When does the well r e^(−r) + 12r e^(−4r) first bind in the s wave? Pointwise and averaged bounds

Take H = −∇² − g v(r) (ħ = 1, mass ½) in the continuum in three dimensions, with v(r) = r e^(−r) + 12r e^(−4r). Bound states with ℓ = 0 appear at g = g₁, g₂, …. Write the radial function at zero energy as f/r, and bound g₁ by iterating from f₀ = 1. Compare the start 1 − e^(−r), and the case of v multiplied by e^(−r).

Bounds are rounded outwards (lower ones down, upper ones up), and Temple's parameter ρ is rounded down. Errors and gaps come from the printed numbers.

Let h = Gf be the bounded solution of −h″ = v f with h(0) = 0. G has a positive kernel and eigenvalues 1/gⱼ, so g₁ lies between the extremes of f/Gf for any positive f (Collatz–Wielandt). Put fₙ₊₁ = Gfₙ.

v f₀ = r e^(−r) + 12r e^(−4r)
f₁ = 19/8 − (2 + r)e^(−r) − (3/8 + 3r/4)e^(−4r)
f₀/f₁ has its minimum 1/(19/8) = 8/19 ≈ 0.42105 at r = ∞, and diverges at r = 0.
v f₁ = 19r e^(−r)/8 − (2r + r²)e^(−2r) + 57r e^(−4r)/2 − (195r/8 + 51r²/4)e^(−5r) − (9r/2 + 9r²)e^(−8r)
f₂ = 5404753/1280000 − (19/4 + 19r/8)e^(−r) + (7/8 + r + r²/4)e^(−2r) − (57/64 + 57r/32)e^(−4r) + (1281/2500 + 1383r/1000 + 51r²/100)e^(−5r) + (63/2048 + 9r/64 + 9r²/64)e^(−8r)
f₁/f₂ has its minimum (19/8)/(5404753/1280000) = 3040000/5404753 ≈ 0.56247 at r = ∞, and has its maximum, from the slopes, (7/4)/(67897/32000) = 56000/67897 ≈ 0.82478 at r = 0. Then f₃ and f₄ are found in the same way, but not written out.

G is symmetric, so aᵢ₊ⱼ = ∫₀^∞ v fᵢ fⱼ dr depends only on i + j, and each aₖ/aₖ₊₁ is a Rayleigh quotient above g₁.
a₀ = 1 + 3/4 = 7/4 = 1.75
a₁ = 19/8 − 1/2 − 1/4 + 57/32 − 39/40 − 51/250 − 9/128 − 9/256 = 67897/32000 ≈ 2.121781, a₀/a₁ = 56000/67897 ≈ 0.8247787
a₂ = 34486733/10368000 ≈ 3.326267, a₁/a₂ = 21998628/34486733 ≈ 0.6378867
a₃ ≈ 5.4012477, a₂/a₃ ≈ 0.6158330
a₄ ≈ 8.8244434, a₃/a₄ ≈ 0.6120780

Temple's inequality needs a number ρ ≤ g₂. Here Tr G = ∫ r v dr = 19/8 = 2.375, so g₁ ≤ a₁/a₂ ≤ 0.6379 gives g₂ ≥ 1/(19/8 − 1/0.6379) ≥ 1.23. With ρ = 1.23, g₁ ≥ (ρaₖ₊₁ − aₖ)/(ρaₖ₊₂ − aₖ₊₁) if the numerator is positive, and k = 0 gives about 0.859791/1.96953. The row for fₙ gives the extremes of fₙ₋₁/fₙ, and then Temple's lower and Rayleigh's upper bound from the unrounded moments up to a₂ₙ, each pair with its relative gap.

iterate | least ratio | greatest | gap/g₁ | Temple | Rayleigh | gap/g₁
f₁ | 0.421 | none | open | 0.436 | 0.638 | 33%
f₂ | 0.562 | 0.825 | 43% | 0.6083 | 0.61208 | 0.62%
f₃ | 0.600 | 0.638 | 6.2% | 0.61111 | 0.611246 | 0.022%
f₄ | 0.6089 | 0.6159 | 1.1% | 0.6112090 | 0.6112141 | 0.00083%

A validated node count gives 0.61121278 < g₁ < 0.61121279, and g₂ ≈ 3.129. Measured from the middle of that interval, the last step divided the least ratio's error by 4.8 and Rayleigh's by 25. Knowing g₂ ≥ 3.12 would raise Temple's bound at f₂ to 0.611161, and cut its error from 0.48% to 0.0085%.

Starting instead from f₀ = 1 − e^(−r):
v f₀ = r e^(−r) − r e^(−2r) + 12r e^(−4r) − 12r e^(−5r)
f₁ = 1933/1000 − (2 + r)e^(−r) + (1/4 + r/4)e^(−2r) − (3/8 + 3r/4)e^(−4r) + (24/125 + 12r/25)e^(−5r)
f₀/f₁ has its minimum 1/(1933/1000) = 1000/1933 ≈ 0.51733 at r = ∞, and has its maximum, from the slopes, 1/(51/50) = 50/51 ≈ 0.98039 at r = 0. Then f₂ is found in the same way, but not written out.
a₀ = 1 − 1/2 + 1/9 + 3/4 − 24/25 + 1/3 = 661/900 ≈ 0.7344444
a₁ ≈ 1.17687355, a₀/a₁ ≈ 0.6240640
a₂ ≈ 1.91772608, a₁/a₂ ≈ 0.6136818
So a₁/a₂ gives g₁ ≤ 0.6137, an error of 0.41% instead of 4.4%, and f₁/f₂ lies between 0.591 and 0.654, a gap of 10% instead of 43%.

For v multiplied by e^(−r), from f₀ = 1:
v f₀ = r e^(−2r) + 12r e^(−5r)
f₁ = 221/500 − (1/4 + r/4)e^(−2r) − (24/125 + 12r/25)e^(−5r)
f₀/f₁ has its minimum 1/(221/500) = 500/221 ≈ 2.2624 at r = ∞, and diverges at r = 0.
v f₁ = 221r e^(−2r)/500 − (r/4 + r²/4)e^(−4r) + 663r e^(−5r)/125 − (399r/125 + 87r²/25)e^(−7r) − (288r/125 + 144r²/25)e^(−10r)
f₂ = 112420201/768320000 − (221/2000 + 221r/2000)e^(−2r) + (7/512 + r/32 + r²/64)e^(−4r) − (1326/15625 + 663r/3125)e^(−5r) + (8196/300125 + 4533r/42875 + 87r²/1225)e^(−7r) + (126/15625 + 144r/3125 + 36r²/625)e^(−10r)
f₁/f₂ has its minimum (221/500)/(112420201/768320000) = 19976320/6612953 ≈ 3.0208 at r = ∞, and has its maximum, from the slopes, (73/100)/(4918019/27440000) = 20031200/4918019 ≈ 4.0730 at r = 0.
a₀ = 1/4 + 12/25 = 73/100 = 0.73
a₁ = 221/2000 − 1/64 − 1/128 + 663/3125 − 57/875 − 174/8575 − 72/3125 − 36/3125 = 4918019/27440000 ≈ 0.1792281, a₀/a₁ = 20031200/4918019 ≈ 4.073022
a₂ ≈ 0.053032100, a₁/a₂ ≈ 3.379615
a₃ ≈ 0.016069697, a₂/a₃ ≈ 3.300131
a₄ ≈ 0.0048895883, a₃/a₄ ≈ 3.286513
Tr G = 221/500 = 0.442 and g₁ ≤ a₁/a₂ ≤ 3.38 allow ρ = 6.84. Temple's quotient at f₂ is about 0.0568846/0.0173751, so the moments give 3.2739 ≤ g₁ ≤ 3.2866, while f₁/f₂ lies between 3.02 and 4.08. These gaps are 0.39% and 32% of the node count's g₁ ≈ 3.283.